Raising a lower bound a few operators at a time: 9 electrons in 7 orbitals of the radical [O]OCl with its O1–O2 bond stretched to 2.50 Å

The radical ClO₂ (SMILES [O]OCl, with its heavy atoms numbered from the left), with its O1–O2 bond stretched from 1.24 to 2.50 Å. It lies in the xy plane. Bond lengths in Å: O2–Cl 1.79. We keep 9 electrons in 7 localized ROHF/6-31G orbitals of the doublet, and freeze the other 24. Filled in the mean field: 1 = σ(O1–O2), 2 = σ(O2–Cl), 3 = pz(O2), 4 = p(O1). Half filled: 5 = pz(O1). Empty: 6 = σ*(O2–Cl), 7 = σ*(O1–O2).

Let a_p and b_p remove an up and a down electron from orbital p, and E_pq = a_p†a_q + b_p†b_q. Then H = Σ h_pq E_pq + ½ Σ (pq|rs) (E_pq E_rs − δ_qr E_ps) is defined by these rounded integrals, with h_pq = h_qp and (pq|rs) = (qp|rs) = (rs|pq). Any others are set to zero. That can drop small repulsion integrals, apart from their mean field, which we add to h. With that and the rounding, this H is only a model of the active space. Energies are in millihartree.
h11 = −3894, h22 = −3721, h33 = −4037, h44 = −3754, h55 = −3788, h66 = −3103, h77 = −3868, h12 = −60, h14 = 1, h16 = 24, h17 = 129, h24 = 5, h26 = −788, h27 = 32, h35 = 8, h46 = −13, h67 = −40
(11|11) = 491, (11|22) = 375, (11|33) = 481, (11|44) = 429, (11|55) = 433, (11|66) = 361, (11|77) = 490, (22|22) = 597, (22|33) = 547, (22|44) = 180, (22|55) = 180, (22|66) = 547, (22|77) = 358, (33|33) = 813, (33|44) = 205, (33|55) = 206, (33|66) = 529, (33|77) = 450, (44|44) = 813, (44|55) = 744, (44|66) = 174, (44|77) = 485, (55|55) = 840, (55|66) = 174, (55|77) = 492, (66|66) = 536, (66|77) = 349, (77|77) = 510
(12|12) = 16, (13|13) = 21, (14|14) = 17, (15|15) = 17, (16|16) = 12, (17|17) = 252, (23|23) = 29, (26|26) = 181, (27|27) = 13, (36|36) = 24, (37|37) = 19, (45|45) = 41, (47|47) = 22, (57|57) = 22, (67|67) = 13
(11|12) = 11, (11|16) = −4, (11|17) = −30, (11|26) = 121, (11|27) = −9, (11|35) = −2, (11|46) = 2, (11|67) = 7, (22|12) = 13, (22|16) = 11, (22|17) = −168, (22|26) = 74, (22|27) = 7, (22|35) = −7, (22|46) = −2, (22|67) = 9, (33|12) = 20, (33|17) = −241, (33|26) = 213, (33|27) = 4, (33|35) = −12, (33|67) = 21, (44|12) = −5, (44|16) = −10, (44|17) = 237, (44|26) = 27, (44|27) = −14, (44|35) = 7, (44|46) = 7, (44|67) = −4, (55|12) = −6, (55|16) = −10, (55|17) = 242, (55|26) = 27, (55|27) = −14, (55|35) = 8, (55|46) = 6, (55|67) = −4, (66|12) = 9, (66|16) = 8, (66|17) = −163, (66|26) = 69, (66|27) = 8, (66|35) = −7, (66|46) = −2, (66|67) = 12, (77|12) = 6, (77|16) = −6, (77|17) = 15, (77|26) = 107, (77|27) = −7, (77|46) = 3, (77|67) = 8
(12|16) = 12, (12|17) = −14, (12|26) = 13, (12|27) = −12, (12|67) = −11, (13|23) = 3, (13|37) = −20, (14|47) = 19, (15|57) = 19, (16|17) = −5, (16|26) = −3, (16|27) = −10, (16|67) = −11, (17|26) = −86, (17|27) = −7, (17|35) = 8, (17|46) = 3, (17|67) = −11, (23|36) = 24, (26|27) = −2, (26|35) = −4, (26|67) = 11, (27|67) = 11

E₀ is the lowest energy of this finite-basis H for 9 electrons with total spin 1/2. ⟨H⟩ is linear in the moments γ_pq = ⟨E_pq⟩ and Γ(pq|rs) = ⟨E_pq E_rs⟩ − δ_qr γ_ps, the spin-free one- and two-electron reduced density matrices (RDMs). As H is real, we can take the state to be real, with γ_pq = γ_qp and Γ(pq|rs) = Γ(rs|pq) = Γ(qp|sr). Minimizing ⟨H⟩ over all values of the moments that meet a chosen set of necessary conditions is a semidefinite program, and gives a lower bound (the variational 2-RDM method, or bootstrap).

Our operators are the excitations E_pq, the triplet excitations M_pq = √6 b_p†a_q, the singlet pairs S_pq = b_q a_p + b_p a_q, the triplet pairs T_pq = √6 a_q a_p, the hole pairs S† and T†, and c_p = √2 a_p and c†. The square roots only clear fractions. Averaging a state over all directions of its spin leaves γ and Γ unchanged, so we always do so, for trial states too. Then γ and Γ determine the averages of our operators' products. Normal ordering gives
⟨E_pq†E_rs⟩ = δ_pr γ_qs + Γ(qp|rs)
⟨M_pq†M_rs⟩ = 3δ_pr γ_qs − Γ(qp|rs) − 2Γ(qs|rp)
⟨T_pq†T_rs⟩ = Γ(pr|qs) − Γ(ps|qr)
For holes, add 2δ_pq w_rs + 2δ_rs w_pq − δ_ps w_rq − δ_rq w_ps to each Γ(pq|rs), where w = δ − γ.

The N-representability conditions that we impose are:
- Sum rules, two for the number of electrons and one for the total spin: Σ γ_pp = 9, Σ_r Γ(pq|rr) = 8γ_pq and Σ Γ(pq|qp) = −24.
- Box bounds: 0 ≤ γ_pp ≤ 2, 0 ≤ Γ(pp|qq) ≤ 4, and any other γ is within ±1 and Γ within ±2.
- ⟨A†A⟩ ≥ 0 for each single operator A above.
- The square O†O has ⟨O†O⟩ ≥ 0 for every real combination O of the operators in a chosen basis, so that their moment matrix ⟨A†B⟩ is positive semidefinite. It has a block for each type of operator, and the constant 1 counts as type E. Complete blocks give the P (S, T), Q (S†, T†) and G (E, M) conditions.

This H is small enough to diagonalize, so we do that first. To make a trial state, we take the main kets of the exact lowest state, and optimize and round their amplitudes. This trial state, which we don't normalize, gives an upper bound. In its kets, pq creates the singlet pair a_p†b_q† + a_q†b_p†, pp creates a_p†b_p†, and a lone p creates a_p†.
ψ = 100|11 22 33 57 4⟩ + 89|14 22 33 77 5⟩ + 50|11 22 33 45 7⟩ + 44|22 33 45 77 1⟩ − 17|11 33 57 66 4⟩ − 15|14 33 66 77 5⟩ − 8|11 33 45 66 7⟩ − 8|33 45 66 77 1⟩ − 7|11 22 33 56 4⟩ − 6|14 22 33 67 5⟩ − 5|12 33 46 77 5⟩ − 3|11 22 33 45 6⟩ + 3|11 25 33 67 4⟩ + 3|11 27 33 46 5⟩ − 3|12 33 45 77 6⟩ − 3|22 33 45 67 1⟩ − 2|11 22 57 66 4⟩ − |11 26 33 45 7⟩ − |14 22 66 77 5⟩ + |17 25 33 66 4⟩
Its energy is U ≈ −20347.637. The orbitals hold 1.56, 1.94, 2.00, 1.00, 1.00, 0.07 and 1.44 electrons, each rounded separately. By the gap we mean U minus the lower bound, and by a gain or loss a rise or fall of the lower bound. We also solve with complete blocks beforehand, and use that bound and E₀ to judge our progress and decide when to stop.

We start from 56 operators, and add 18 by a quick search that, after each solve, takes the candidate with the highest estimated gain per operator. That gives this basis:
Complete blocks: S, S†
Block E: E16, E17, E22, E26, E33, E35, E44, E46, E55, E66, E71, E76
Block T: T14, T24, T47
Block T†: T15†, T25†, T57†
The bound is then −20643.4.

At each step we look for single operators or small groups that would rule out the current minimizer, and shortlist them, mainly by cheap estimates that use ψ. We try each candidate by solving again, and keep the one that raises the bound most per operator. Those that we show or work through are picked afterwards: the winner, and a sample that favours large gains and violations. Choices are made before rounding, and ties or very near ties are broken arbitrarily. Gains, losses and computed bounds follow from the rounded gaps, so a very small gain or loss shows as zero. Moments, matrix entries, weights and other diagnostics are each rounded from unrounded values, so they can disagree in the last digits, or show as zero when small. Numbers are computed in floating point unless they are called proved. Proved bounds are rounded outwards, and the windows between them come from the printed numbers. By the minimizer we mean the optimal moments, taken near their analytic centre if they aren't unique.

In tables, O combines the new operators, and perhaps some already in the basis, so that its square has a negative average at the minimizer.

Steps 1 to 9, showing only what we keep:
step | gap | add | O | ⟨O†O⟩ | in ψ | gain
1 | 295.8 | E77 | E77 − 0.9 E26 + 0.9 E46 | −5.2 | 2.3 | 84.8
2 | 211.0 | E21 | E21 + 0.7 E33 − 0.7 E44 | −5.0 | 0.54 | 62.3
3 | 148.7 | E72 | E72 + 0.8 E33 − 0.8 E44 | −4.3 | 1.2 | 76.0
4 | 72.7 | E62 | E35 − 0.7 E62 | −1.4 | 0.94 | 29.5
5 | 43.2 | E67 | E26 + 0.5 E35 − 0.4 E17 + 0.2 E67 + 0.1 E33 | −0.052 | 0.15 | 8.7
6 | 34.5 | E53 | E26 − 0.6 E53 | −0.59 | 0.42 | 4.5
7 | 30.0 | 1 | E44 + 0.9 E55 + 0.6 E17 + 0.3 E71 − 2.5 | −0.089 | 0.035 | 2.1
8 | 27.93 | E12 | E76 − 0.8 E12 − 0.7 E46 + 0.6 E17 | −0.24 | 0.36 | 2.63
9 | 25.30 | E61 | (no short one found with round coefficients and a sizeable violation) | – | – | 1.21

The dual solution is a certificate: it writes ⟨H⟩ as the bound plus nonnegative terms, such as weighted squares. A term's slack is its value in ψ, so the slacks add up to the gap and show where the bound, or ψ, falls short. In a tight certificate, an operator's square can therefore have a large weight only if the operator nearly annihilates ψ. A certificate's split into squares isn't unique, so squares that we quote in different places can come from different splits. If a square averages to −v at the minimizer, forcing it up to zero should raise the bound by about kv²/2, where k is its stiffness. A new operator often gains more than that, since it allows other squares too. One extra solve gives the stiffness of every square: 1/k = gᵀ(∇²Φ)⁻¹g, where g is the gradient of that average with respect to the independent moments, and Φ = −μ Σ log det is the interior-point solver's barrier, summed over the blocks and scalar inequalities, at the central path's point with μ = gap/200.

Step 10. The gap is 24.09. We try 24 candidates, and show 8.
Slack in each block or other part of the certificate, leaving out any that rounds to zero: single operators 5.0, E 8.1, S 2.5, S† 7.9, T† 0.6.
add | lowest eigenvector of the enlarged matrix | eigenvalue −v | eigenvector's square in ψ | k | kv²/2 | gain
E27 | 0.7 E27 − 0.4 E55 + 0.3 E35 + 0.3 E21 + … | −0.10 | 0.11 | 5.2 | 0.03 | 0.58
M22, M66 | 0.7 M22 + 0.7 M66 | −0.061 | 0.030 | 540 | 1.0 | 1.82
M66, M67 | M66 + 0.2 M67 | −0.18 | 0.12 | 85 | 1.4 | 2.28
T67 | T67 − 0.2 T14 + 0.05 T47 − 0.04 T24 | −0.088 | 0.20 | 38 | 0.15 | 0.35
T12†, T27† | 0.7 T12† + 0.7 T27† | −0.15 | 0.083 | 95 | 1.1 | 1.38
T13† | 0.9 T13† − 0.3 T57† − 0.3 T15† − 0.03 T25† | −0.29 | 0.11 | 6.1 | 0.26 | 0.72
T36† | 0.9 T25† − 0.3 T36† − 0.3 T15† + … | −0.033 | 0.10 | 65 | 0.04 | 0.12
T37† | 0.8 T37† + 0.5 T15† + 0.3 T57† − 0.1 T25† | −0.43 | 0.16 | 3.3 | 0.31 | 0.41
We keep M66 and M67. To see why M66 and M67 go together, note that M66|14 22 33 67 5⟩ = M67|14 22 33 77 5⟩. These kets have amplitudes −6 and 89 in ψ, so they cancel in M66 + 0.067 M67. Its square averages to 0.017 in ψ, against 0.036 for M66 alone. The new certificate has M67 in the square of M66 + 0.14 M67, with weight 23.

Step 11. The gap is 21.81. We try 30 candidates, and show 13.
Terms with most slack, taking at most one from each block: the square of S12† − 0.82 S27† − 0.51 S67† + 0.44 S16† + … with weight 13 has 4.4; the square of E17 + 0.92 E44 + 0.92 E55 − 0.73 E33 + … with weight 38 has 2.8.
(a) The minimizer has Γ(22|77) = 2.17 (2.79 in ψ) and Γ(27|72) = −1.00 (−1.39 in ψ; coefficient 13 in ⟨H⟩, counting every term with this moment). For A = T27† and B = T16†,
⟨A†A⟩ = 6 − 3γ22 − 3γ77 + Γ(22|77) − Γ(27|72) = 0
⟨A†B⟩ = Γ(12|67) − Γ(17|62) = 0.31, ⟨B†B⟩ = 6 − 3γ11 − 3γ66 + Γ(11|66) − Γ(16|61) = 0.91
So O = A − 0.3B has ⟨O†O⟩ = −0.10, against 0.13 in ψ.
Adding T16† and T27† would give the enlarged matrix the lowest eigenvalue −0.10, whose eigenvector's square has stiffness 170, which suggests a gain of 0.85. They gain 0.44, though neither helps alone.
(b) The minimizer has Γ(17|35) = −0.28 (0.00 in ψ; coefficient 16 in ⟨H⟩) and Γ(15|37) = 0.28 (0.00 in ψ; coefficient 0 in ⟨H⟩). For A = T13† and B = T57†,
⟨A†A⟩ = 6 − 3γ11 − 3γ33 + Γ(11|33) − Γ(13|31) = 0
⟨A†B⟩ = Γ(15|37) − Γ(17|35) = 0.56, ⟨B†B⟩ = 6 − 3γ55 − 3γ77 + Γ(55|77) − Γ(57|75) = 1.13
So O = A − 0.4B has ⟨O†O⟩ = −0.27, against 0.047 in ψ.
Adding T13† would give eigenvalue −0.27 and stiffness 6.4, so we expect 0.23. It gains 0.66.
(c) The minimizer has Γ(22|66) = 0.07 (0.02 in ψ) and Γ(66|66) = 0.078 (0.056 in ψ). For A = M22, B = M66 and C = M67,
⟨A†A⟩ = 3γ22 − 3Γ(22|22) = 0
⟨A†B⟩ = −Γ(22|66) − 2Γ(26|62) = −0.047, ⟨B†B⟩ = 3γ66 − 3Γ(66|66) = 0.06
⟨A†C⟩ = −Γ(22|67) − 2Γ(26|72) = −0.05, ⟨B†C⟩ = 3γ67 − 3Γ(66|67) = −0.42, ⟨C†C⟩ = 3γ77 − 2Γ(66|77) − Γ(67|76) = 3.08
So O = A + B + 0.1C has ⟨O†O⟩ = −0.10, against 0.044 in ψ.
Adding M22 would give eigenvalue −0.054 and stiffness 580, so we expect 0.85. It gains 1.43.
Gains from other candidates: E14 → 0.20; E24 → 0.05; E41 → 0.00; E64 → 0.38; M22 and M77 → 2.64; M71 → 0.10; M76 → 0.03; T67 → 0.29; T12† and T27† → 1.64; T37† → 0.25.
We keep M22, which flips the spin in σ(O2–Cl).

Step 12. The gap is 20.38. We try 30 candidates, and show 11.
(a) The minimizer has Γ(27|72) = −0.98 (−1.39 in ψ; coefficient 13 in ⟨H⟩). For A = M22, B = M66 and C = M77,
⟨A†A⟩ = 3γ22 − 3Γ(22|22) = 0.016
⟨A†B⟩ = −Γ(22|66) − 2Γ(26|62) = −0.015, ⟨B†B⟩ = 3γ66 − 3Γ(66|66) = 0.07
⟨A†C⟩ = −Γ(22|77) − 2Γ(27|72) = −0.17, ⟨B†C⟩ = −Γ(66|77) − 2Γ(67|76) = −0.29, ⟨C†C⟩ = 3γ77 − 3Γ(77|77) = 1.48
So O = A + 0.8B + 0.3C has ⟨O†O⟩ = −0.071, against 0.18 in ψ.
Adding M77 would give eigenvalue −0.065 and stiffness 220, so we expect 0.46. It gains 1.21.
(b) The minimizer has γ14 = −0.42 (0.00 in ψ; coefficient 2 in ⟨H⟩) and γ44 = 1.26 (1.00 in ψ). For A = T13† and B = T34†,
⟨A†A⟩ = 6 − 3γ11 − 3γ33 + Γ(11|33) − Γ(13|31) = 0
⟨A†B⟩ = 3γ14 + Γ(13|34) − Γ(14|33) = −0.45, ⟨B†B⟩ = 6 − 3γ33 − 3γ44 + Γ(33|44) − Γ(34|43) = 0
So O = A + B has ⟨O†O⟩ = −0.90, against 0.001 in ψ.
Adding T13† and T34† would give eigenvalue −0.57 and stiffness 0.039, so we expect 0.01. They gain 0.67, and separately they gain 0.67 and 0.00.
(c) The minimizer has Γ(16|22) = −0.10 (−0.06 in ψ; coefficient 22 in ⟨H⟩) and γ22 = 1.928 (1.939 in ψ). For A = M22, B = M16 and C = M66,
⟨A†A⟩ = 3γ22 − 3Γ(22|22) = 0.016
⟨A†B⟩ = −2Γ(12|26) − Γ(16|22) = 0.041, ⟨B†B⟩ = 3γ66 − 2Γ(11|66) − Γ(16|61) = 0.091
⟨A†C⟩ = −Γ(22|66) − 2Γ(26|62) = −0.015, ⟨B†C⟩ = −3Γ(16|66) = 0.013, ⟨C†C⟩ = 3γ66 − 3Γ(66|66) = 0.07
So O = A − 0.5B + 0.3C has ⟨O†O⟩ = −0.0089, against 0.033 in ψ.
Adding M16 would give eigenvalue −0.013 and stiffness 520, so we expect 0.04. It gains 0.18.
Gains from other candidates: E27 → 0.86; E64 → 0.41; M72 → 0.14; M76 → 0.13; T67 → 0.37; T16† and T27† → 0.29; T36† → 0.05; T37† → 0.29.
We keep M77, which flips the spin in σ*(O1–O2).

Step 13. The gap is 19.17. We try 30 candidates.
As a check, we then solve for each operator not yet in block M, with these gains: M11 → 1.21; M12 → 0.16; M13 → 0.00; M14 → 0.00; M15 → 0.00; M16 → 0.25; M17 → 0.36; M21 → 0.02; M23 → 0.00; M24 → 0.12; M25 → 0.00; M26 → 0.16; M27 → 0.00; M31 → 0.00; M32 → 0.00; M33 → 0.05; M34 → 0.00; M35 → 0.00; M36 → 0.00; M37 → 0.00; M41 → 0.00; M42 → 0.29; M43 → 0.00; M44 → 0.23; M45 → 0.00; M46 → 0.14; M47 → 0.00; M51 → 0.00; M52 → 0.00; M53 → 0.00; M54 → 0.00; M55 → 0.01; M56 → 0.00; M57 → 0.00; M61 → 0.01; M62 → 0.01; M63 → 0.00; M64 → 0.01; M65 → 0.00; M71 → 0.42; M72 → 0.09; M73 → 0.00; M74 → 0.00; M75 → 0.00; M76 → 0.23.
The best of these is also the best of our candidates. We keep M11, which flips the spin in σ(O1–O2). The new certificate has M11 in the square of M22 + 0.72 M66 + 0.13 M11 + 0.08 M67 + …, with weight 35, and its cross terms with M11 supply −1.5 of the coefficient −10 of Γ(16|71) in ⟨H⟩.

Step 14. The gap is 17.96. We try 31 candidates, and show 10.
(a) The minimizer has γ77 = 1.15 (1.44 in ψ), Γ(27|53) = −0.13 (0.00 in ψ; coefficient 0 in ⟨H⟩), Γ(17|53) = 0.19 (0.00 in ψ; coefficient 16 in ⟨H⟩), γ55 = 1.07, Γ(17|71) = −0.78, Γ(17|72) = 0.12, Γ(27|72) = −1.09 and Γ(35|53) = −0.87. For O = E27 + 0.8 E35 − 0.6 E17,
⟨O†O⟩ = [γ77 + Γ(27|72)] + 0.64[γ55 + Γ(35|53)] + 0.36[γ77 + Γ(17|71)] + 1.6Γ(27|53) − 1.2Γ(17|72) − 0.96Γ(17|53) = 0.06 + 0.13 + 0.13 − 0.21 − 0.14 − 0.18 = −0.21, against 0.20 in ψ.
Adding E27 would give eigenvalue −0.17 and stiffness 2.4, so we expect 0.03. It gains 1.08.
(b) The minimizer has Γ(22|44) = 2.38 (1.94 in ψ). For A = M24 and B = M66,
⟨A†A⟩ = 3γ44 − 2Γ(22|44) − Γ(24|42) = 0
⟨A†B⟩ = −Γ(24|66) − 2Γ(26|64) = 0.11, ⟨B†B⟩ = 3γ66 − 3Γ(66|66) = 0.07
So O = A − 0.7B has ⟨O†O⟩ = −0.12, against 0.11 in ψ.
Adding M24 would give eigenvalue −0.11 and stiffness 3.6, so we expect 0.02. It gains 0.11.
(c) The minimizer has Γ(11|14) = −0.45 (0.00 in ψ; coefficient 0 in ⟨H⟩), Γ(11|11) = 1.51 (1.11 in ψ), γ11 = 1.64, Γ(11|44) = 1.87 and Γ(14|41) = −0.71. For O = M11 − 0.6 M41,
⟨O†O⟩ = [3γ11 − 3Γ(11|11)] + 0.36[3γ11 − 2Γ(11|44) − Γ(14|41)] + 3.6Γ(11|14) = 0.39 + 0.68 − 1.62 = −0.55, against 2.0 in ψ.
Adding M41 would give eigenvalue −0.51 and stiffness 0.59, so we expect 0.08. It gains 0.06. The new minimizer satisfies this square mainly by moving Γ(11|14) from −0.45 to −0.30.
Gains from other candidates: E24 → 0.02; E64 → 0.51; M26 → 0.57; M44 → 0.29; T67 → 0.17; T13† → 0.57; T37† → 0.38.
We keep E27, which moves an electron from σ*(O1–O2) to σ(O2–Cl). Since E27 puts an electron into the nearly full σ(O2–Cl), it nearly annihilates ψ, and its square averages to only 0.047 there. The new certificate has E27 in the square of E26 + 0.54 E27 − 0.53 E55 − 0.51 E17 + …, with weight 23, and its cross terms with E27 supply −13 of the coefficient −14 of Γ(17|72) in ⟨H⟩.

Step 15. The gap is 16.88. We try 30 candidates, and show 7.
Slack by part: single operators 1.2, E 7.1, M 2.3, S 1.1, S† 5.2.
The minimizer has Γ(17|35) = −0.27 (0.00 in ψ; coefficient 16 in ⟨H⟩) and Γ(15|37) = 0.27 (0.00 in ψ; coefficient 0 in ⟨H⟩). For A = T13† and B = T57†,
⟨A†A⟩ = 6 − 3γ11 − 3γ33 + Γ(11|33) − Γ(13|31) = 0
⟨A†B⟩ = Γ(15|37) − Γ(17|35) = 0.54, ⟨B†B⟩ = 6 − 3γ55 − 3γ77 + Γ(55|77) − Γ(57|75) = 0.85
So O = A − 0.5B has ⟨O†O⟩ = −0.33, against 0.074 in ψ.
Adding T13† would give eigenvalue −0.32 and stiffness 3.8, so we expect 0.19. It gains 0.61.
Other candidates:
add | eigenvector | −v | in ψ | k | kv²/2 | gain
E64 | 0.7 E17 − 0.4 E46 + 0.2 E44 + 0.2 E64 + … | −0.047 | 0.17 | 86 | 0.09 | 0.52
E74 | 0.7 E16 − 0.5 E74 + 0.3 E76 − 0.1 E71 + … | −0.23 | 0.23 | 1.9 | 0.05 | 0.55
M33 | 0.9 M22 + 0.4 M66 + 0.2 M33 + 0.1 M11 + … | −0.0058 | 0.045 | 900 | 0.02 | 0.12
M76 | 0.6 M76 + 0.6 M22 + 0.5 M66 + 0.1 M77 + … | −0.039 | 0.047 | 190 | 0.14 | 0.62
T16, T67 | 0.8 T67 + 0.5 T16 − 0.3 T14 + 0.1 T47 + … | −0.15 | 0.29 | 13 | 0.15 | 0.20
T37† | 0.8 T37† + 0.5 T15† + 0.3 T57† + 0.06 T25† | −0.47 | 0.17 | 2.4 | 0.27 | 0.34
We keep M76, which moves an electron from σ*(O2–Cl) to σ*(O1–O2) and flips its spin. Since M76 takes an electron from the nearly empty σ*(O2–Cl), it nearly annihilates ψ, and its square averages to only 0.057 there. The new certificate has M76 in the square of M22 + 0.65 M66 + 0.25 M76 + 0.11 M11 + …, with weight 40, and its cross terms with M76 supply −4.2 of the coefficient −10 of Γ(16|71) in ⟨H⟩.

Step 16. The gap is 16.26. We try 30 candidates, and show 9.
Terms with most slack: the square of E76 − 0.82 E16 − 0.67 E26 − 0.76 + … with weight 15 has 2.7; the square of S12† − 0.68 S27† + 0.44 S22† − 0.34 S67† + … with weight 19 has 2.2; the square of M22 + 0.65 M66 + 0.25 M76 + 0.11 M11 + … with weight 40 has 2.0.
add | eigenvector | −v | in ψ | k | kv²/2 | gain
E14 | 0.5 E76 + 0.5 E14 + 0.4 E16 + 0.4 E55 + … | −0.16 | 0.17 | 0.51 | 0.01 | 0.32
E74 | 0.7 E16 − 0.5 E74 + 0.4 E76 + 0.2 E26 + … | −0.23 | 0.24 | 1.6 | 0.04 | 0.53
M24 | 0.8 M24 − 0.6 M66 − 0.2 M22 − 0.08 M77 + … | −0.091 | 0.077 | 5.5 | 0.02 | 0.15
M44 | 0.7 M22 + 0.7 M66 + 0.2 M11 + 0.2 M44 + … | −0.048 | 0.071 | 160 | 0.18 | 0.24
M55 | 0.9 M22 + 0.4 M66 + 0.3 M11 + 0.1 M55 + … | −0.014 | 0.084 | 230 | 0.02 | 0.03
T16, T67 | 0.8 T67 + 0.5 T16 − 0.2 T14 + 0.1 T47 + … | −0.15 | 0.29 | 15 | 0.17 | 0.22
T67 | T67 − 0.2 T14 + 0.06 T47 − 0.03 T24 | −0.087 | 0.27 | 20 | 0.08 | 0.11
T13† | 0.9 T13† − 0.4 T57† − 0.3 T15† + … | −0.32 | 0.14 | 3.6 | 0.18 | 0.63
T37† | 0.8 T37† + 0.5 T15† + 0.3 T57† + 0.04 T25† | −0.49 | 0.19 | 2.3 | 0.28 | 0.34
We keep T13†, which puts a triplet pair into σ(O1–O2) and pz(O2).

Step 17. The gap is 15.63. We try 48 candidates, and show 5.
Gains from some candidates: E64 → 0.44; M26 → 0.45; M41 and M55 → 0.02; M44 → 0.29; T34† → 0.00.
A larger group can help where its members can't. So when progress is slow, we may also add many of a block's operators at once, and repeatedly drop those that the certificate needs least. Of the groups along the way that are small enough for one step (never over 14) and keep over 15% of the gain that the pruning starts with, we take the one that gains most per operator. Blocks that are hardly violated or lack fewer than four operators are left out. A dash means that the operators added gain too little to be worth pruning, or that pruning left no such group.
block | lowest eigenvalue if complete | missing operators | gain from all | group left by pruning | its gain | per operator
E | −0.30 | 28 | 1.70 | E11, E14, E24, E31, E32, E36, E41, E42, E47, E64 | 1.51 | 0.15
M | −1.3 | 43 | 6.85 | M26, M62 | 1.65 | 0.83
T | −0.21 | 18 | 0.23 | – | – | –
T† | −0.51 | 17 | 2.55 | T26†, T46† | 0.54 | 0.27
We keep M26 and M62.

Step 18. The gap is 13.98. We try 30 candidates, and show 12.
(a) The minimizer has Γ(22|66) = 0.042 (0.020 in ψ) and Γ(16|27) = 0.13 (0.03 in ψ; coefficient −20 in ⟨H⟩). For A = M26, B = M62, C = M71 and D = M77,
⟨A†A⟩ = 3γ66 − 2Γ(22|66) − Γ(26|62) = 0.207
⟨A†B⟩ = −3Γ(26|26) = 1.037, ⟨B†B⟩ = 3γ22 − 2Γ(22|66) − Γ(26|62) = 5.72
⟨A†C⟩ = −2Γ(16|27) − Γ(17|26) = −0.349, ⟨B†C⟩ = −2Γ(12|67) − Γ(17|62) = −0.29, ⟨C†C⟩ = 3γ11 − 2Γ(11|77) − Γ(17|71) = 2.58
⟨A†D⟩ = −Γ(26|77) − 2Γ(27|76) = 0.173, ⟨B†D⟩ = −Γ(26|77) − 2Γ(27|76) = 0.17, ⟨C†D⟩ = 3γ17 − 3Γ(17|77) = 0.14, ⟨D†D⟩ = 3γ77 − 3Γ(77|77) = 1.80
So O = A − 0.2B + 0.1C − 0.1D has ⟨O†O⟩ = −0.024, against 0.017 in ψ.
Adding M71 would give eigenvalue −0.037 and stiffness 350, so we expect 0.24. It gains 0.64.
(b) The minimizer has Γ(17|46) = −0.34 (0.00 in ψ; coefficient 6 in ⟨H⟩), Γ(16|47) = 0.33 (0.00 in ψ; coefficient 0 in ⟨H⟩), Γ(11|44) = 1.97, Γ(14|41) = −0.71, Γ(66|77) = 0.106 and Γ(67|76) = 0.002. For O = T67 − 0.2 T14,
⟨O†O⟩ = [Γ(66|77) − Γ(67|76)] + 0.04[Γ(11|44) − Γ(14|41)] − 0.4[Γ(16|47) − Γ(17|46)] = 0.104 + 0.107 − 0.268 = −0.057, against 0.21 in ψ.
Adding T67 would give eigenvalue −0.076 and stiffness 18, so we expect 0.05. It gains 0.07.
(c) The minimizer has Γ(11|14) = −0.51 (0.00 in ψ; coefficient 0 in ⟨H⟩), Γ(11|11) = 1.39 (1.11 in ψ) and γ11 = 1.60. For O = M11 − 0.7 M41,
⟨O†O⟩ = [3γ11 − 3Γ(11|11)] + 0.49[3γ11 − 2Γ(11|44) − Γ(14|41)] + 4.2Γ(11|14) = 0.63 + 0.77 − 2.14 = −0.74, against 2.3 in ψ.
Adding M41 would give eigenvalue −0.56 and stiffness 0.39, so we expect 0.06. It gains 0.04. The new minimizer satisfies this square mainly by moving Γ(11|14) from −0.51 to −0.36.
Gains from other candidates: E14 → 0.21; E24 → 0.03; E64 → 0.41; M17 → 0.50; M33 → 0.58; M35 → 0.18; T14† and T47† → 0.03; T34† → 0.00; T37† → 0.24.
We keep M71, which moves an electron from σ(O1–O2) to σ*(O1–O2) and flips its spin. The new certificate has M71 in the square of M26 − 0.24 M22 − 0.18 M62 + 0.07 M71 + …, with weight 47, and its cross terms with M71 supply −12 of the coefficient −20 of Γ(16|27) in ⟨H⟩.

Step 19. The gap is 13.34. We try 31 candidates, and show 10.
(a) The minimizer has Γ(11|14) = −0.48 (0.00 in ψ; coefficient 0 in ⟨H⟩), Γ(11|11) = 1.36 (1.11 in ψ), γ11 = 1.61, Γ(11|44) = 1.91 and Γ(14|41) = −0.67. For O = M11 − 0.7 M41,
⟨O†O⟩ = [3γ11 − 3Γ(11|11)] + 0.49[3γ11 − 2Γ(11|44) − Γ(14|41)] + 4.2Γ(11|14) = 0.75 + 0.82 − 2.02 = −0.45, against 2.3 in ψ.
Adding M41 would give eigenvalue −0.53 and stiffness 0.37, so we expect 0.05. It gains 0.02. The new minimizer satisfies this square mainly by moving Γ(11|14) from −0.48 to −0.38.
(b) The minimizer has Γ(23|32) = −1.80 (−1.94 in ψ; coefficient 29 in ⟨H⟩) and Γ(36|73) = 0.18 (0.09 in ψ; coefficient 0 in ⟨H⟩). For A = M22, B = M76, C = M33 and D = M77,
⟨A†A⟩ = 3γ22 − 3Γ(22|22) = 0.028
⟨A†B⟩ = −Γ(22|67) − 2Γ(26|72) = −0.018, ⟨B†B⟩ = 3γ66 − 2Γ(66|77) − Γ(67|76) = 0.116
⟨A†C⟩ = −Γ(22|33) − 2Γ(23|32) = −0.055, ⟨B†C⟩ = −Γ(33|67) − 2Γ(36|73) = −0.139, ⟨C†C⟩ = 3γ33 − 3Γ(33|33) = 0.28
⟨A†D⟩ = −Γ(22|77) − 2Γ(27|72) = 0.01, ⟨B†D⟩ = 3γ67 − 3Γ(67|77) = −0.19, ⟨C†D⟩ = −Γ(33|77) − 2Γ(37|73) = −0.07, ⟨D†D⟩ = 3γ77 − 3Γ(77|77) = 1.84
So O = A + 0.9B + 0.6C + 0.1D has ⟨O†O⟩ = −0.048, against 0.057 in ψ.
Adding M33 would give eigenvalue −0.067 and stiffness 27, so we expect 0.06. It gains 0.65.
Gains from other candidates: E24 → 0.00; E64 → 0.42; M17 → 0.53; M46 → 0.41; T67 → 0.16; T14† and T47† → 0.05; T14†, T47† and T67† → 0.42; T34† → 0.00.
We keep M33, which flips the spin in pz(O2).

Step 20. The gap is 12.69. We try 30 candidates, and show 7.
add | eigenvector | −v | in ψ | k | kv²/2 | gain
E64 | 0.7 E17 − 0.5 E46 + 0.3 E44 + 0.2 E64 + … | −0.040 | 0.14 | 90 | 0.07 | 0.45
M17 | 0.9 M26 + 0.3 M66 + 0.3 M17 + 0.2 M76 + … | −0.044 | 0.027 | 210 | 0.20 | 0.56
M35 | 0.7 M35 − 0.5 M76 + 0.4 M66 + 0.2 M11 + … | −0.23 | 0.046 | 2.6 | 0.07 | 0.08
T67 | T67 − 0.2 T14 + 0.05 T47 − 0.03 T24 | −0.11 | 0.27 | 17 | 0.10 | 0.18
T23† | 0.6 T23† − 0.6 T25† + 0.5 T13† + 0.1 T15† + … | −0.043 | 0.032 | 6.9 | 0.01 | 0.05
T34† | 0.7 T34† + 0.7 T13† − 0.07 T57† + … | −0.45 | 0.002 | 0.024 | <0.01 | 0.00
T36† | 0.6 T15† − 0.6 T36† + 0.4 T25† + 0.2 T13† + … | −0.10 | 0.13 | 5.0 | 0.03 | 0.04
We keep M17, which moves an electron from σ*(O1–O2) to σ(O1–O2) and flips its spin.

Step 21. The gap is 12.13. We try 31 candidates, and show 10.
Terms with most slack: the square of E17 + 0.87 E44 + 0.86 E55 − 0.72 E33 + … with weight 72 has 1.8; the square of S57† + 0.83 S15† + 0.28 S13† + … with weight 19 has 1.2.
add | eigenvector | −v | in ψ | k | kv²/2 | gain
E14 | 0.5 E14 + 0.5 E55 + 0.4 E76 + 0.4 E16 + … | −0.18 | 0.18 | 0.33 | 0.01 | 0.32
E64 | 0.7 E17 − 0.5 E46 + 0.3 E44 + 0.2 E64 + … | −0.043 | 0.14 | 83 | 0.08 | 0.54
E74 | 0.7 E16 − 0.5 E74 + 0.3 E76 + 0.2 E27 + … | −0.24 | 0.24 | 1.5 | 0.04 | 0.46
M41 | 0.7 M11 − 0.5 M41 + 0.3 M71 + 0.2 M22 + … | −0.68 | 0.73 | 0.30 | 0.07 | 0.03
M44 | 0.5 M22 + 0.5 M11 + 0.4 M66 + 0.2 M44 + … | −0.12 | 0.12 | 25 | 0.18 | 0.47
M46 | 0.9 M46 − 0.4 M26 − 0.2 M76 − 0.2 M17 + … | −0.12 | 0.16 | 21 | 0.15 | 0.41
T16, T67 | 0.8 T67 + 0.5 T16 − 0.3 T14 + 0.1 T47 + … | −0.11 | 0.30 | 16 | 0.10 | 0.15
T14†, T47†, T67† | 0.9 T14† − 0.3 T47† − 0.3 T67† | −0.31 | 0.19 | 12 | 0.58 | 0.58
T34† | 0.7 T34† + 0.7 T13† − 0.07 T57† + … | −0.41 | 0.002 | 0.023 | <0.01 | 0.00
T37† | 0.8 T37† + 0.6 T15† + 0.1 T57† + 0.1 T25† + … | −0.12 | 0.12 | 5.9 | 0.04 | 0.28
We keep E64, which moves an electron from p(O1) to σ*(O2–Cl).

Step 22. The gap is 11.59. We try 30 candidates, and show 10.
Slack by part: single operators 1.1, E 3.9, M 1.4, S 0.9, S† 4.2, T† 0.1.
add | eigenvector | −v | in ψ | k | kv²/2 | gain
E14 | 0.6 E16 + 0.5 E14 + 0.4 E55 + 0.3 E76 + … | −0.18 | 0.17 | 0.36 | 0.01 | 0.20
E24 | 0.7 E24 + 0.6 E21 + 0.2 E55 − 0.2 E27 + … | −0.13 | 0.044 | 0.092 | <0.01 | 0.01
E47 | 0.5 E47 + 0.4 E46 + 0.4 E77 − 0.4 E17 + … | −0.16 | 0.33 | 0.27 | <0.01 | 0.02
M41 | 0.7 M11 − 0.5 M41 + 0.3 M71 − 0.2 M17 + … | −0.61 | 0.72 | 0.30 | 0.06 | 0.02
M44 | 0.5 M22 + 0.4 M11 + 0.4 M26 + 0.3 M44 + … | −0.14 | 0.13 | 21 | 0.21 | 0.33
M46 | 0.8 M46 − 0.4 M26 − 0.4 M11 − 0.2 M71 + … | −0.18 | 0.12 | 2.6 | 0.04 | 0.40
M53 | 0.5 M33 + 0.5 M76 + 0.4 M22 + 0.1 M53 + … | −0.018 | 0.087 | 38 | 0.01 | 0.02
T14†, T16†, T47† | 0.9 T14† − 0.4 T16† − 0.3 T47† | −0.31 | 0.22 | 5.2 | 0.25 | 0.32
T14†, T47† | 0.9 T14† − 0.3 T47† | −0.11 | 0.079 | 30 | 0.18 | 0.16
T34† | 0.7 T34† + 0.7 T13† − 0.07 T57† + … | −0.37 | 0.002 | 0.021 | <0.01 | 0.00
We keep M46, which moves an electron from σ*(O2–Cl) to p(O1) and flips its spin.

Step 23. The gap is 11.19. We try 45 candidates, and show 8.
add | eigenvector | −v | in ψ | k | kv²/2 | gain
E74 | 0.7 E16 + 0.4 E76 − 0.3 E74 − 0.2 E46 + … | −0.073 | 0.13 | 1.3 | <0.01 | 0.09
M12 | 0.7 M46 − 0.4 M22 − 0.4 M26 + 0.1 M12 + … | −0.011 | 0.11 | 46 | <0.01 | 0.09
M35 | 0.8 M35 − 0.4 M76 + 0.3 M66 − 0.3 M46 + … | −0.26 | 0.083 | 3.2 | 0.11 | 0.28
M41 | 0.7 M11 − 0.5 M41 + 0.3 M71 + 0.2 M22 + … | −0.58 | 0.65 | 0.31 | 0.05 | 0.13
M44 | 0.6 M22 + 0.5 M11 − 0.4 M76 + 0.2 M44 + … | −0.11 | 0.12 | 23 | 0.14 | 0.21
M55 | 0.6 M11 + 0.4 M22 − 0.3 M17 + 0.3 M55 + … | −0.16 | 0.19 | 7.9 | 0.10 | 0.25
T34† | 0.7 T34† + 0.7 T13† − 0.07 T57† + … | −0.40 | 0.002 | 0.021 | <0.01 | 0.00
T37† | 0.8 T37† + 0.5 T15† + 0.2 T25† + 0.1 T57† + … | −0.11 | 0.10 | 6.5 | 0.04 | 0.30
We keep T37†, which puts a triplet pair into pz(O2) and σ*(O1–O2).

Step 24. The gap is 10.89. We try 45 candidates, and show 10.
add | eigenvector | −v | in ψ | k | kv²/2 | gain
E11, E14, E41 | 0.5 E14 + 0.4 E11 + 0.4 E55 + 0.3 E16 + … | −0.27 | 0.25 | 0.085 | <0.01 | 0.40
E74 | 0.8 E16 + 0.4 E76 − 0.3 E74 − 0.2 E46 + … | −0.071 | 0.13 | 1.5 | <0.01 | 0.10
M14, M41, M44, M55 | 0.6 M11 − 0.4 M41 − 0.4 M14 + 0.3 M22 + … | −1.1 | 0.55 | 0.28 | 0.17 | 1.16
M15, M34 | 0.8 M15 − 0.6 M34 | −0.15 | 0.15 | 0.058 | <0.01 | 0.00
M15, M45 | 0.9 M15 − 0.4 M45 | −0.33 | 0.48 | 0.16 | 0.01 | 0.00
M35 | 0.8 M35 − 0.4 M76 − 0.3 M46 + 0.3 M66 + … | −0.28 | 0.12 | 3.6 | 0.14 | 0.28
M41 | 0.7 M11 − 0.5 M41 + 0.3 M71 + 0.2 M22 + … | −0.59 | 0.67 | 0.30 | 0.05 | 0.14
M55 | 0.6 M11 + 0.4 M22 − 0.4 M76 + 0.3 M55 + … | −0.17 | 0.20 | 7.3 | 0.11 | 0.24
T14†, T16† | T14† − 0.3 T16† | −0.11 | 0.31 | 13 | 0.08 | 0.06
T34† | 0.7 T34† + 0.7 T13† − 0.08 T37† − 0.08 T57† + … | −0.41 | 0.003 | 0.020 | <0.01 | 0.00
We keep M14, M41, M44 and M55.

With 29 operators added, the bound is −20357.37 and the gap is 9.73. We stop here to keep the program small.

To judge what completing one block would gain, we can add up kv²/2 over the negative eigenvectors that it would have at the last minimizer:
block | lowest eigenvalue | Σ kv²/2 | gain
E | −0.34 | 0.02 | 1.01
M | −0.43 | 0.04 | 1.36
T | −0.0030 | <0.01 | 0.00
T† | −0.42 | 0.03 | 1.01
Completing every block, which gives all of P, Q and G, would leave a gap of 7.36. Adding the T1 and T2 conditions as well, ⟨O†O + OO†⟩ ≥ 0 for every cubic O, would leave 1.665.

A cheaper search takes the candidate with the highest score per operator at each step, without trying the others. Let −v be the lowest eigenvalue that the candidate's block would have at the minimizer, and s the average in ψ of that eigenvector's square. To offset the factors √6, we divide the violations in blocks M, T and T† by 3 before comparing them. From the same start, each score picks up to 13 operators, and stops sooner if it finds no candidate that fits. These are its picks, and the gap after each:
By the violation v: E21 → 235.3; E77 → 148.7; E27 → 79.4; E53 → 62.5; E11 → 58.9; E67 → 45.4; E47 → 45.1; E41 → 44.8; E24 → 44.2; E12 → 40.2; E14 → 39.6; T37† → 39.1; E74 → 38.9.
By the relative violation v/(v + s): E21 → 235.3; E27 → 178.9; T13† → 170.4; T34† → 170.4; T36† → 169.9; T23† → 167.2; E11 → 113.9; T37† → 109.8; the constant → 72.5; E53 → 56.9; E24 → 56.7; E62 → 35.7; E72 → 33.4.
By their product v²/(v + s): E21 → 235.3; E77 → 148.7; E27 → 79.4; E53 → 62.5; E11 → 58.9; T13† → 58.2; T23† → 57.8; E67 → 44.4; E74 → 44.0; E24 → 43.9; T34† → 43.9; E14 → 43.6; E47 → 43.2.
The search above left 19.17 after 13 operators.

The sum-of-squares certificate for the conditions that we chose, rounded to rational numbers and verified in exact arithmetic, proves E₀ ≥ −20357.37. These are some of its main squares:
weight | operator | slack
189 | E26 − 0.38 E44 − 0.38 E55 + 0.46 + … | 0.9
131 | E55 + 0.93 E17 + 0.93 E44 − 0.67 E66 + … | 0.7
82 | M26 + 0.24 M66 − 0.17 M62 − 0.13 M33 + … | 0.8
62 | E22 + 0.97 E66 + 0.29 E33 − 2.46 + … | 0.2
19 | S57† + 0.96 S15† + 0.05 S37† + … | 0.5
19 | S47† + 0.98 S14† + … | 0.4
Note that E44|11 22 33 57 4⟩ = |11 22 33 57 4⟩. So this ket of ψ is annihilated by E44 − 1. Its square averages to 0 in ψ, against 1.0 for E44 alone.

With the trial state, we have proved −20357.37 ≤ E₀ ≤ −20347.63, a window of 9.74. Our earlier diagonalization gave E₀ ≈ −20348.73, so the lower bound is off by 8.64 and the upper by 1.10.